A stack of four layers of electrons and holes

Fermions with the Coulomb interaction fill parallel planes, each with density 1/(πr_s²) and a neutralizing background in that plane, with no tunnelling. In Hartree units, we bound the ground-state energy per particle, ε, for d = 0.4, 0.8 and 2.

Layer | Height z | Charge | r_s | Flavours | Principal masses
1 | 0 | −1 | 0.8 | 2 | 1, 2
2 | d | −1 | 0.6 | 2 | 5
3 | 2d | 1 | 1 | 2 | 0.5
4 | 3d | 1 | 1.5 | 2 | 2, 8

Bounds on ε are rounded outwards (lower ones down, upper ones up). Gaps and the trial's gain come from the printed numbers.

A layer with ν flavours has kinetic energy at least t = 1/(ν m r_s²), and its Fermi sea has the exchange energy −8/(3π√ν r_s), with m the masses' geometric mean and exchange reduced by the ellipse. From above, each layer is independently a sea, a polarized sea or a crystal (a polarized determinant of Gaussians on a triangular lattice). Let x be its share of the particles.

Layer | Share x | t | Exchange | Best state | Kinetic | Potential
1 | 225/833 | 0.5524 | −0.745 | sea | 0.5524 | −0.7447
2 | 400/833 | 0.2778 | −1.00 | polarized | 0.5556 | −1.4147
3 | 144/833 | 1.0000 | −0.600 | sea | 1.0000 | −0.6002
4 | 64/833 | 0.0556 | −0.388 | polarized | 0.1111 | −0.5493
So Σxt = 0.4597 and ε ≤ −0.429.

From below (Onsager, Lieb–Narnhofer), smear each charge of layer i, and its background, over a ball of radius Rᵢ, and let zᵢⱼ be the layers' distances. By Newton's theorem that can only lower repulsion, and leaves attraction alone if Rᵢ + Rⱼ ≤ zᵢⱼ. The smeared energy is positive, once the self-energies 3x/(5R) are added. A sheet's potential is −2πn|z|, so unsmearing the backgrounds costs xᵢ⟨|zᵢⱼ + h − h′| − zᵢⱼ⟩/r_s,j² for each ordered pair of layers, h and h′ being heights in their balls. Within a layer that's 18xR/(35r_s²). For hollow shells 3/5 and 18/35 become 1/2 and 2/3.

d = 0.4 | 1 | 2 | 3 | 4
R | 0.622 | 0.242 | 0.158 | 0.558
R/r_s | 0.78 | 0.40 | 0.16 | 0.37
self-energy | 0.2606 | 1.1906 | 0.6565 | 0.0826
own background | 0.1350 | 0.1660 | 0.0140 | 0.0098
Opposite charges about touch for 1–3 (0.622 + 0.158 ≤ 0.8), 2–3 (0.242 + 0.158 ≤ 0.4), 1–4 (0.622 + 0.558 ≤ 1.2) and 2–4 (0.242 + 0.558 ≤ 0.8). The overlap 1–2 (0.622 + 0.242 > 0.4) costs 0.0315 and 3–4 (0.158 + 0.558 > 0.4) costs 0.0014. So ε ≥ 0.4597 − 2.1903 − 0.3248 − 0.0329, which certifies −2.089.

d = 0.8 | 1 | 2 | 3 | 4
R | 0.79 | 0.45 | 0.35 | 1.15
R/r_s | 0.99 | 0.75 | 0.35 | 0.77
self-energy | 0.2051 | 0.6403 | 0.2963 | 0.0401
own background | 0.1715 | 0.3087 | 0.0311 | 0.0202
Opposite charges about touch for 2–3 (0.45 + 0.35 ≤ 0.8) and 2–4 (0.45 + 1.15 ≤ 1.6). The overlap 1–2 (0.79 + 0.45 > 0.8) costs 0.0056 and 3–4 (0.35 + 1.15 > 0.8) costs 0.0036. So ε ≥ 0.4597 − 1.1818 − 0.5315 − 0.0092, which certifies −1.263.

d = 2 | 1 | 2 | 3 | 4
R | 0.86 | 0.65 | 1.07 | 1.57
R/r_s | 1.1 | 1.1 | 1.1 | 1.0
self-energy | 0.1884 | 0.4433 | 0.0969 | 0.0294
own background | 0.1867 | 0.4459 | 0.0951 | 0.0276
The overlap 3–4 (1.07 + 1.57 > 2) costs 0.0002. So ε ≥ 0.4597 − 0.7580 − 0.7553 − 0.0002, which certifies −1.054.

ε ≥ | d = 0.4 | d = 0.8 | d = 2
equal shells | −2.302 (R = 0.2) | −1.314 (R = 0.4) | −1.159 (R = 0.62)
unequal shells | −1.851 | −1.223 | −1.114
unequal balls | −2.089 | −1.263 | −1.054
best gap/0.889, the trial's gain over Σxt | 160% | 89% | 70%